Bound states of a network with five attractive vertices and four leads

The wires are BE, DG, EG of length 1; AC, BC of length 2; AB, AD, DF, GH of length 3. Half-infinite leads start at B, D, E and G. A continuous ψ has the energy ∫ψ′² + Σαψ(vertex)², with α = −1 at B, C, D, G and H; α = 0 at A, E and F. Count the levels λ = −κ² below the continuum, and bound them.

Bounds on λ and κ are rounded outwards (lower ones down, upper ones up), and for the supersolution κ coth κℓ is rounded down and κ/sinh κℓ up. Percentages and factors come from the printed bounds, and are rounded up.

For given vertex values, named after the vertices, the least energy is approached with ψ linear on the wires and nearly constant on the leads:

7A²/6 + 5B²/6 + 2D²/3 + 2E² + F²/3 + 4G²/3 − 2H²/3 − 2AB/3 − AC − 2AD/3 − BC − 2BE − 2DF/3 − 2DG − 2EG − 2GH/3
= (1/3)(F − D)² − (2/3)(H + G/2)² + (1/3)(D − A − 3G)² + 2(E − B/2 − G/2)² − 2(G + A/2 + B/4)² + (4/3)(A − B/16 − 3C/8)² + (29/64)(B − 34C/29)² − (47/58)C².

With three negative squares, there are exactly three negative levels.

Cutting every wire at its midpoint lowers all levels, and forcing ψ = 0 at a vertex's neighbours raises the lowest. Either way, each attractive vertex is left at the centre of a star, whose κ solves one equation.

vertex | cut star | pinned star
B | κ[1 + tanh(κ/2) + tanh(κ) + tanh(3κ/2)] = 1, κ ≤ 0.449 | unbound: Σ1/ℓ = 11/6 ≥ 1
C | κ[2 tanh(κ)] = 1, κ ≤ 0.772 | unbound: Σ1/ℓ = 1 ≥ 1
D | κ[1 + tanh(κ/2) + 2 tanh(3κ/2)] = 1, κ ≤ 0.428 | unbound: Σ1/ℓ = 5/3 ≥ 1
G | κ[1 + 2 tanh(κ/2) + tanh(3κ/2)] = 1, κ ≤ 0.48 | unbound: Σ1/ℓ = 7/3 ≥ 1
H | κ[tanh(3κ/2)] = 1, κ ≤ 1.082 | κ[coth(3κ)] = 1, κ ≥ 0.994

So −1.18 ≤ λ₁ ≤ −0.988.

For given vertex values, the least energy plus κ²∫ψ² is a quadratic form. Its matrix Q has the diagonal α + κ×(leads) + Σκ coth κℓ and the off-diagonals −κ/sinh κℓ. At κ = 1, (κ coth κℓ, κ/sinh κℓ) is (1.313, 0.851) for ℓ = 1; (1.037, 0.276) for ℓ = 2; (1.004, 0.100) for ℓ = 3. Rounded down and applied to (1, 1, 1, 1, 1, 1, 2, 50), Q gives

A: 3.045×1 − 0.100×(1 + 1) − 0.276×1 = 2.569
B: 3.354×1 − 0.100×1 − 0.276×1 − 0.851×1 = 2.127
C: 1.074×1 − 0.276×(1 + 1) = 0.522
D: 3.321×1 − 0.100×(1 + 1) − 0.851×2 = 1.419
E: 3.626×1 − 0.851×(1 + 2) = 1.073
F: 1.004×1 − 0.100×1 = 0.904
G: 3.630×2 − 0.851×(1 + 1) − 0.100×50 = 0.558
H: 0.004×50 − 0.100×2 = 0

Such a positive vector with no negative row (a supersolution) makes Q positive semidefinite, so λ₁ ≥ −1. In general Q has one negative pivot for each level below −κ². Take the pivots from A to H.

At κ = 0.999 they are 3.04, 3.35, 1.02, 3.32, 3.40, 1.00, 3.20, 0.00086, and at 0.998 the negative one is H's −0.00013, so −0.9981 ≤ λ₁ ≤ −0.9960.
At κ = 0.491 they are 1.74, 1.73, 0.061, 1.55, 0.866, 0.506, −0.030, 1.46, and at 0.49 the negative ones are G's −0.16 and H's −0.11, so −0.24109 ≤ λ₂ ≤ −0.24010.
At κ = 0.209 they are 1.28, 1.05, −0.474, 0.949, 1.97, 0.272, −0.153, 0.012, and at 0.208 the negative ones are C's −0.48, G's −0.16 and H's −0.017, so −0.04369 ≤ λ₃ ≤ −0.04326.

Against those upper bounds, κ² of the deepest cut stars overstates the binding energies by at most 18%, a factor of 2.5 and a factor of 5.4, and the supersolution, with κ set just above the numerical ground state's, overstates the first by at most 0.41%.

With R the inverse of the zero-energy form's matrix, changing one α by −1/Rᵥᵥ makes that form singular, and a level passes through zero.

vertex | α | Rᵥᵥ | the count becomes
A | 0 | 24/47 | 4 for α < −47/24 ≈ −1.96
B | −1 | 24/47 | 4 for α < −71/24 ≈ −2.96
C | −1 | −58/47 | 2 for α ≥ −11/58 ≈ −0.190
D | −1 | −69/47 | 2 for α ≥ −22/69 ≈ −0.319
E | 0 | 27/47 | 4 for α < −47/27 ≈ −1.74
F | 0 | 72/47 | 4 for α < −47/72 ≈ −0.653
G | −1 | −22/47 | 2 for α ≥ 25/22 ≈ 1.14
H | −1 | −76/47 | 2 for α ≥ −29/76 ≈ −0.382